Delsarte–Yudin bounds for 81 particles on the sphere S³ with the Hertzian repulsion max(0, 1 − r/1.1)^(5/2)

N = 81 classical particles lie on the unit sphere in ℝ⁴, and r is the chord between two. The energy E sums max(0, 1 − r/1.1)^(5/2) over all 3240 pairs, and E₀ is its minimum. Particles may coincide.

Bounds are rounded outwards (lower ones down, upper ones up). Gaps and the slack on the trial come from the printed bounds.

Write max(0, 1 − r/1.1)^(5/2) as f(t), with t = x·y = 1 − r²/2. The zonal polynomials of S³ are P₁ = t, P₂ = (4t² − 1)/3, P₃ = 2t³ − t, P₄ = (16t⁴ − 12t² + 1)/5, P₅ = (16t⁵ − 16t³ + 3t)/3, … By the addition theorem, each structure factor S_k = 1 + (2/81) Σ_pairs P_k(t) is a sum of squares. For h = Σ c_k P_k,
E = 3280.5 c₀ − 40.5 h(1) + Σ_pairs (f − h) + 40.5 Σ_(k≥1) c_k S_k,
so E₀ ≥ 3280.5 c₀ − 40.5 h(1) if h ≤ f and c₁, c₂, … ≥ 0. Numerically f = 0.0188 + 0.0643 P₁ + 0.111 P₂ + 0.134 P₃ + 0.127 P₄ + 0.0980 P₅ + 0.0651 P₆ + 0.0421 P₇ + 0.0318 P₈ + … No coefficient with 1 ≤ k ≤ 20 is below −10⁻⁵.

Linear programs find h, and interval arithmetic proves h ≤ f. The dual optimum (uncertified) gives a particle w partners at each contact point t, and its first negative S_k shows the least degree worth trying next. Up to degree 2 nothing beats h = 0 noticeably.
degree | t (w) with w ≥ 0.01 | f(t) | lower bound | next S_k ≤ −0.002 (k ≤ 20) | seconds
3 | −0.51 (39.4), 0.471 (40.6) | 0, 0.001 | 1.7 | S₄ = −14 | 0.07
4 | −1 (5.6), −0.292 (43.9), 0.571 (30.5) | 0, 0, 0.01 | 12.1 | S₅ = −15 | 0.08
5 | −0.717 (19.3), −0.032 (39.3), 0.659 (21.4) | 0, 0, 0.031 | 26.77 | S₆ = −8.8 | 0.05
7 | −0.849 (8), −0.445 (22.7), 0.075 (26.5), 0.515 (14.9), 0.788 (7.9) | 0, 0, 0, 0.004, 0.106 | 35.901 | S₁₀ = −2.2 | 0.1
10 | −1 (0.35), −0.823 (8.7), −0.421 (22.7), 0.09 (25.9), 0.515 (14.3), 0.785 (8.1) | 0, 0, 0, 0, 0.004, 0.104 | 35.938 | S₁₁ = −3.3 | 0.05
14 | −0.881 (5.4), −0.637 (9.3), −0.35 (18.5), 0.098 (23.9), 0.5 (14.3), 0.78 (8.6) | 0, 0, 0, 0, 0.002, 0.099 | 36.016 | S₁₅ = −4.4 | 0.08
20 | −0.973 (0.4), …, 0.208 (12.4), 0.505 (12.4), 0.64 (0.09), 0.777 (8.8) | 0, …, 0, 0.003, 0.025, 0.097 | 36.151 | – | 0.06

The best of 300 descents has, numerically, 81 inequivalent sites, with t from −0.993 to 0.833. Its S_k start 0.00015, 0.00012, 6.9×10⁻⁵, 0.00023, 0.00041, 0.0026, 0.030, 0.40. Its verified energy gives 36.151 ≤ E₀ ≤ 36.438. Random positions average 60.95, so the correlation energy (the amount that the upper bound saves) is 24.51. Relative to the correlation energy, the gap is 142% at degree 3, 99% at 4, 39% at 5, 2.2% at 7, 2.0% at 10, 1.7% at 14 and 1.2% at 20.

A short certificate is exactly
h = 0.017217 + 0.05854 P₁ + 0.09928 P₂ + 0.11658 P₃ + 0.10261 P₄ + 0.06846 P₅ + 0.03234 P₆ + 0.00898 P₇ + 0.00087 P₁₀ + 0.00085 P₁₁,
with h ≤ f proved on 42 subintervals. It has h(1) = 0.505727 against f(1) = 1, so E₀ ≥ 35.998. Its slack on the trial is 0.440. From unrounded values, the S_k supply 13.8% of that, including S₇ (2.5%), S₁₀ (3.9%) and S₁₁ (5.8%). The table shares out the rest, assigning the trial's pairs to the nearest local minimum of f − h.
t | P₁, P₂, P₃, P₄, P₅, P₆, P₇, P₁₀, P₁₁ | f | h | pairs | share of slack
−0.881 | −0.881, 0.702, −0.487, 0.265, −0.065, −0.092, 0.19, −0.146, 0.064 | 0 | −0.000004 | 276 | 2.1%
−0.635 | −0.635, 0.204, 0.123, −0.247, 0.18, −0.019, −0.114, −0.033, 0.099 | 0 | −0.000001 | 339 | 0.6%
−0.354 | −0.354, −0.166, 0.265, −0.051, −0.147, 0.125, 0.033, 0.065, −0.083 | 0 | −0.000003 | 707 | 2.8%
0.098 | 0.098, −0.321, −0.096, 0.177, 0.093, −0.111, −0.089, −0.043, −0.077 | 0 | −0.000007 | 1012 | 24.3%
0.5 | 0.5, 0, −0.25, −0.2, 0, 0.143, 0.125, −0.091, 0 | 0.002492 | 0.002483 | 533 | 31.8%
0.78 | 0.78, 0.478, 0.169, −0.076, −0.211, −0.228, −0.153, 0.133, 0.129 | 0.099292 | 0.099284 | 373 | 24.6%

The same h gives E₀ ≥ 0.0086085N² − 0.2528635N for every N.
N | lower | upper
79 | 33.749 | 34.163
80 | 34.865 | 35.295
81 | 35.998 | 36.438
82 | 37.148 | 37.598
83 | 38.316 | 38.771